Bound states of a network with two attractive vertices and two leads

The wires are AB, AC, AI, CE, CF, GH of length 1; BD, BF, EG, GI of length 2. Half-infinite leads start at A and E. A continuous ψ has the energy ∫ψ′² + Σαψ(vertex)², with α = −1/2 at B and E; α = 0 at A, D, G and H; α = 1 at C and F; α = 2 at I. Count the levels λ = −κ² below the continuum, and bound them.

Bounds on λ and κ are rounded outwards (lower ones down, upper ones up).

For given vertex values, named after the vertices, the least energy is approached with ψ linear on the wires and nearly constant on the leads:

3A² + 3B²/2 + 4C² + D²/2 + E² + 5F²/2 + 2G² + H² + 7I²/2 − 2AB − 2AC − 2AI − BD − BF − 2CE − 2CF − EG − 2GH − GI
= (1/2)(D − B)² + (H − G)² + (B − A − F/2)² + (E − C − G/2)² + (9/4)(F − 2A/9 − 4C/9)² + (17/9)(A − 11C/17 − 9I/17)² + (30/17)(C − 17G/60 − 11I/30)² + (73/120)(G − 82I/73)² + (287/146)I².

No square is negative, so nothing lies below zero.

Cutting every wire at its midpoint lowers all levels, and forcing ψ = 0 at a vertex's neighbours raises the lowest. Either way, each attractive vertex is left at the centre of a star, whose κ solves one equation.

vertex | cut star | pinned star
B | κ[tanh(κ/2) + 2 tanh(κ)] = 1/2, κ ≤ 0.461 | unbound: Σ1/ℓ = 2 ≥ 1/2
E | κ[1 + tanh(κ/2) + tanh(κ)] = 1/2, κ ≤ 0.336 | unbound: Σ1/ℓ = 3/2 ≥ 1/2

So the stars only exclude levels below −0.213.

With R the inverse of the zero-energy form's matrix, changing one α by −1/Rᵥᵥ makes that form singular, and a level passes through zero.

vertex | α | Rᵥᵥ | the count becomes
A | 0 | 374/287 | 1 for α < −287/374 ≈ −0.767
B | −1/2 | 906/287 | 1 for α < −370/453 ≈ −0.817
C | 1 | 269/287 | 1 for α < −18/269 ≈ −0.0669
D | 0 | 5.157 | 1 for α < about −0.194
E | −1/2 | 138/41 | 1 for α < −55/69 ≈ −0.797
F | 1 | 244/287 | 1 for α < −43/244 ≈ −0.176
G | 0 | 16/7 | 1 for α < −7/16 ≈ −0.438
H | 0 | 23/7 | 1 for α < −7/23 ≈ −0.304
I | 2 | 146/287 | 1 for α < 5/146 ≈ 0.0342